Heat-bath dynamics of the Blume–Emery–Griffiths chain

Each site of an infinite chain has a spin +, 0 or −. A configuration's weight has a factor 4 for each bond ++ or −−, 1/2 for each bond +− or −+ and 2 for each spin 0. At rate 1 each site is redrawn given all the others. Bound the generator's gap Δ in equilibrium.

All bounds are rounded outwards (lower ones down, upper ones up). The percentage width comes from the printed bounds, as does the percentage after “at least”, which is rounded down.

Minus the generator is H = Σhᵢ, with projectors hᵢ = 1 − (conditional average over site i). In each context, with a dot for that site, the odds of +:0:− are
64:8:1 in +·+
8:4:1 in +·0 0·+
1:1:1 in +·− −·+
1:2:1 in 0·0
1:4:8 in 0·− −·0
1:8:64 in −·−

Path coupling gives Δ ≥ κ if a one-site difference between two copies always heals faster, by κ, than it spreads. The difference heals at rate 1, and spreads at the total variation by which it shifts a neighbour's law. When the site beyond is +, 0, −, that is:
difference | either side | worst total
+/0 | 248/949, 19/52, 11/39 | 19/26
+/− | 119/219, 7/13, 119/219 | 238/219
0/− | 11/39, 19/52, 248/949 | 19/26
So κ = 1 − 238/219 = −19/219, which fails.

H² is H plus anticommutators, and only nearby ones can be negative. They obey {hᵢ,hⱼ} ≥ −c(hᵢ + hⱼ), with c the largest canonical correlation below 1 between the two sites, given the rest. The leading cases, one for each nonzero value:
context | joint weights | c²
+··+ | [[64,8,1], [8,4,1], [1,1,1]] | 0.154
+··0 | [[64,32,8], [8,16,8], [1,4,8]] | 0.226
+··− | [[64,64,64], [8,32,64], [1,8,64]] | 0.206
0··0 | [[8,4,1], [4,8,4], [1,4,8]] | (676x − 25)(169x − 49) = 0, x = 49/169
So c ≤ 7/13: H² ≥ (1 − 2c)H has coefficient −1/13 and fails.

The transfer matrix on +, 0, − is [[8,4,1], [2,4,2], [1,4,8]]/2. From (2x − 7)(2x² − 13x + 10) = 0 its top eigenvalue is (13 + √89)/4, with left vector (1, 1.108, 1) and right (1, 0.5542, 1). Unrounded, these give P(++) = 0.2728, P(+0) = 0.0756, P(+−) = 0.0341, P(0+) = 0.0756, P(00) = 0.0838, P(0−) = 0.0756, P(−+) = 0.0341, P(−0) = 0.0756, P(−−) = 0.2728.

Upper bounds. A test function Σₓe^(ikx)uₓ gives Δ ≤ f/S, its Dirichlet form over its variance, per site. Below, [w] is 1 where the string w occurs and 0 elsewhere. For u = spin at k = 0, f sums probability × rate × |change|² over one direction of each move that contributes: +(0→+)+ 0.0243 × 64/73 × 1; +(0→+)0 0.0270 × 8/13 × 1; +(0→+)− 0.0243 × 1/3 × 1; +(−→+)+ 0.00304 × 64/73 × 4; +(−→+)0 0.00674 × 8/13 × 4; +(−→+)− 0.0243 × 1/3 × 4; +(−→0)+ 0.00304 × 8/73 × 1; +(−→0)0 0.00674 × 4/13 × 1; +(−→0)− 0.0243 × 1/3 × 1; 0(0→+)+ 0.0270 × 8/13 × 1; 0(0→+)0 0.0299 × 1/4 × 1; 0(0→+)− 0.0270 × 1/13 × 1; 0(−→+)+ 0.00674 × 8/13 × 4; 0(−→+)0 0.0149 × 1/4 × 4; 0(−→+)− 0.0539 × 1/13 × 4; 0(−→0)+ 0.00674 × 4/13 × 1; 0(−→0)0 0.0149 × 1/2 × 1; 0(−→0)− 0.0539 × 4/13 × 1; −(0→+)+ 0.0243 × 1/3 × 1; −(0→+)0 0.0270 × 1/13 × 1; −(0→+)− 0.0243 × 1/73 × 1; −(−→+)+ 0.0243 × 1/3 × 4; −(−→+)0 0.0539 × 1/13 × 4; −(−→+)− 0.195 × 1/73 × 4; −(−→0)+ 0.0243 × 1/3 × 1; −(−→0)0 0.0539 × 4/13 × 1; −(−→0)− 0.195 × 8/73 × 1. S is the Fourier sum of the covariances at all distances, and both come from unrounded values. The best few distinct bounds from each length of string, with k the best multiple of π/2 or π/3 for each u:
u | mean | covariance at distance 0, 1, … | k | S | f | Δ ≤
spin | 0 | 0.765, 0.477, 0.298 | 0 | 3.30 | 0.333 | 0.101
[+] | 0.382 | 0.236, 0.126, 0.0756 | 0 | 0.888 | 0.125 | 0.141
[0] | 0.235 | 0.180, 0.0286, 0.00454 | 0 | 0.2477 | 0.1653 | 0.668
[+] − [0] | 0.147 | 0.596, 0.184, 0.0847 | 0 | 1.38 | 0.455 | 0.330
[++] | 0.273 | 0.198, 0.120, 0.0643 | 0 | 0.770 | 0.170 | 0.221
[00] | 0.0838 | 0.0768, 0.0229, 0.00363 | 0 | 0.131 | 0.134 | 1.03
[+++] | 0.195 | 0.157, 0.101, 0.0611 | 0 | 0.6494 | 0.2037 | 0.314
[++0] | 0.0539 | 0.0510, −0.00291, −0.00291 | 0 | 0.0383 | 0.0434 | 1.14
Optimizing u on 2, 3, 4, 5 sites (6, 18, 54, 162 parameters, 0.1 s) gives Δ ≤ 0.1003, 0.0995, 0.0994, 0.0993 at k = 0.

Lower bounds. Let εₘ be the least nonzero level of m consecutive terms with the worst fixed boundary. Terms more than 1 apart commute, so their products are ≥ 0, and ‖h‖ ≤ 1. Squaring the block and adding its translates, as Knabe did, then gives Δ ≥ (mεₘ − 1)/(m − 1), which no length below makes positive. Gosset and Mozgunov's weights j(m + 1 − j) on the terms give (35/32)(ε₅ − 1/7) at m = 5. A semidefinite program also finds a γ for which H² − γH splits into positive m-term pieces and positive distant products, so Δ ≥ γ.
m | largest matrix | εₘ ≥ | that boundary | Gosset–Mozgunov | unknowns in the program | γ | seconds
2 | 9 | 6/13 | 0…0 | none | 27 | 0.0539 | 0.04
3 | 27 | 0.2937 | 0…0 | none | 324 | 0.0842 | 0.1
4 | 81 | 0.2224 | 0…0 | 2/75 | 3159 | 0.0944 | 7
5 | 243 | 0.1854 | 0…0 | 0.0465 | – | not run | 0.3

So 0.0944 ≤ Δ ≤ 0.0993, a width of 4.9% of the upper bound. The level ε₅ exceeds Δ by at least 86%.